The 6fσ level of CaH²⁰⁺ at R = 4 bohr

An electron in ℝ³ has H = −½Δ − 20/r_A − 1/r_B in atomic units, with A and B fixed 4 apart. In ξ = (r_A+r_B)/4 and η = (r_B−r_A)/4, 6fσ has axial angular momentum m = 0, 2 nodes in ξ and 3 nodes in η. We enclose the 6fσ eigenvalue E.

Bounds are rounded outwards (lower ones down, upper ones up). Gaps and percentages come from the printed numbers, unless stated otherwise.

At R = 0 the level is the 6f state of charge 21, at −49/8. 3sσ, 4pσ, 5dσ and 6fσ never cross, so at large R they end at −200/9 (n = 3 on A), −25/2 (n = 4 on A), −8 (n = 5 on A) and −50/9 (n = 6 on A), 6fσ with parabolic numbers n₁ = 2, n₂ = 3. The multipole series −50/9 − 1/R − 9/(20R²) + 261/(200R³) estimates −5.8133, without proof.

With E = −(1/8)p², 2r_Ar_B(H−E) splits into
X = −∂(ξ²−1)∂ + p²(ξ²−1) − 84ξ on ξ > 1 and Y = −∂(1−η²)∂ + p²(1−η²) − 76η on |η| < 1.
Let α be X's third eigenvalue, and β Y's fourth. Both grow with p, and they cancel at the p of 6fσ. So any p and λ with α ≥ λ ≥ −β prove E ≥ −(1/8)p², and the reverse inequalities prove the reverse.

For a lower bound take p = 7.1 and λ = −31, and put ν = 84/2p = 420/71 and x = 14.2(ξ−1). Expand in Laguerre functions, f = e^(−x/2) Σ cₖLₖ(x). X is the diagonal 28.4(k+1/2) − ν(ν−1) − 84, plus D†D with D = x d/dx + x/2 − 349/71. D†D is a sum of squares that link neighbouring k. Dropping the squares that reach k ≥ 4 can only lower X + 31. It leaves a diagonal tail ≥ 45.7 and this form, exact in the proof and rounded here:
−67.88c₀² − 39.48c₁² − 11.08c₂² + 17.32c₃² + (4.915c₀ + c₁)² + (3.915c₁ + 2c₂)² + (2.915c₂ + 3c₃)².
Gaussian elimination, here and below on the exact form, gives the pivots −43.7 (c₀), −22.6 (c₁), 4.14 (c₂), 7.83 (c₃). Each negative one counts an eigenvalue under λ, and with 2 negative pivots, α ≥ −31.

On series Σ (2l+1)uₗPₗ(η) of Legendre polynomials, Y − 31 has the form Σ [(2l+1)(l²+l−107)uₗ² + 76(l+1)(uₗ−uₗ₊₁)² + 50.41(l+1)(l+2)(uₗ−uₗ₊₂)²/(2l+3)]. Dropping the squares that reach l ≥ 11 leaves a tail ≥ 25 and this symmetric 11×11 band matrix:
l | diagonal | to l+1 | to l+2 | pivot
0 | 2.607 | −76 | −33.61 | 2.61
1 | −26.51 | −152 | −60.49 | −2242
2 | −4.976 | −228 | −86.42 | 133
3 | 39.51 | −304 | −112.0 | −252
4 | 124.9 | −380 | −137.5 | 810
5 | 263.9 | −456 | −162.9 | 270
6 | 468.7 | −532 | −188.2 | −436
7 | 751.4 | −608 | −213.5 | 2220
8 | 1124 | −684 | −238.8 | 1177
9 | 1335 | −760 | – | 888
10 | 1062 | – | – | 93.6
With 3 negative pivots, β ≥ 31 and E ≥ −(1/8)(7.1)² ≥ −6.31.

For an upper bound keep every square, but set the coefficients with k ≥ 4 or l ≥ 11 to zero, which can only raise α and β. At p = 6.7, λ = −35 and ν = 420/67, X + 35 gives
−68.63c₀² − 41.83c₁² − 15.03c₂² + 11.77c₃² + (5.269c₀ + c₁)² + (4.269c₁ + 2c₂)² + (3.269c₂ + 3c₃)² + (2.269c₃)²,
with pivots −40.9 (c₀), −21.9 (c₁), 2.98 (c₂), −6.34 (c₃), so α < −35. Y − 35 gives Σ [(2l+1)(l²+l−111)uₗ² + 76(l+1)(uₗ−uₗ₊₁)² + 44.89(l+1)(l+2)(uₗ−uₗ₊₂)²/(2l+3)]:
l | diagonal | to l+1 | to l+2 | pivot
0 | −5.073 | −76 | −29.93 | −5.07
1 | −45.13 | −152 | −53.87 | 1093
2 | −38.12 | −228 | −76.95 | 58.1
3 | −7.376 | −304 | −99.76 | −794
4 | 64.38 | −380 | −122.4 | 396
5 | 189.8 | −456 | −145.0 | −34.6
6 | 381.0 | −532 | −167.6 | 9120
7 | 650.2 | −608 | −190.1 | 912
8 | 1009 | −684 | −212.6 | 643
9 | 1470 | −760 | – | 426
10 | 2045 | – | – | −498
With 4 negative pivots, β < 35 and E < −5.61.

Keeping N Laguerre and L Legendre terms, and tuning p, gives these bounds on E. The spreads are the distances between the two bounds on α, and on β, at the true p.
N | L | α spread | β spread | lower | upper | gap/(−E) | time
0 | 0 | – | – | −29.2 | none | – | 7 ms
4 | 5 | 0.5 | 103 | −15.2 | −2.9 | 212% | 10 ms
4 | 7 | 0.5 | 64 | −11.7 | −4.2 | 129% | 10 ms
4 | 9 | 0.5 | 29 | −8.49 | −5.21 | 56% | 10 ms
4 | 11 | 0.5 | 6 | −6.17 | −5.69 | 8.3% | 9 ms
4 | 13 | 0.5 | 0.5 | −5.871 | −5.794 | 1.3% | 9 ms
5 | 15 | 0.003 | 0.01 | −5.8115 | −5.8102 | 0.022% | 9 ms
6 | 17 | 2×10⁻⁷ | 0.0002 | −5.810412 | −5.810400 | 0.00021% | 10 ms
6 | 19 | 2×10⁻⁷ | 9×10⁻⁷ | −5.810401630 | −5.810401547 | 1.4×10⁻⁶% | 10 ms
The first row, with no squares, solves 10p + 42/p − 1764/p² = 148. With long cuts but one whole group of squares omitted, the bound is −14.5 without 76(1−η) (150% too low), −10.3 without p²(1−η²) (77% too low) and −6.67 without D†D (15% too low). The estimate −5.8133 was 0.050% too low.

Uncertified, the eigenfunctions of X and Y for 6fσ have ⟨ξ⟩ = 1.412, ⟨ξ²⟩ = 2.103, ⟨η⟩ = 0.522 and ⟨η²⟩ = 0.366. So ⟨1/r_A⟩ = (1/2)(1.412 + 0.522)/(2.103 − 0.366) = 0.557, ⟨1/r_B⟩ = (1/2)(1.412 − 0.522)/(2.103 − 0.366) = 0.256. Their unrounded values give ⟨−½Δ⟩ = 5.57 and, by the virial theorem, dE/dR = 0.059.

Changing B's charge at R = 4, cuts that reach a gap of 0.01% before rounding give:
Z_B | p | N | L | E
0 | 6.7 | 5 | 16 | [−5.5558, −5.5555]
0.25 | 6.7 | 5 | 16 | [−5.6193, −5.6189]
0.5 | 6.7 | 5 | 16 | [−5.6830, −5.6826]
0.75 | 6.8 | 5 | 16 | [−5.7468, −5.7463]
1 | 6.8 | 5 | 16 | [−5.8107, −5.8103]
1.25 | 6.9 | 5 | 16 | [−5.8748, −5.8744]
1.5 | 6.9 | 5 | 16 | [−5.9391, −5.9386]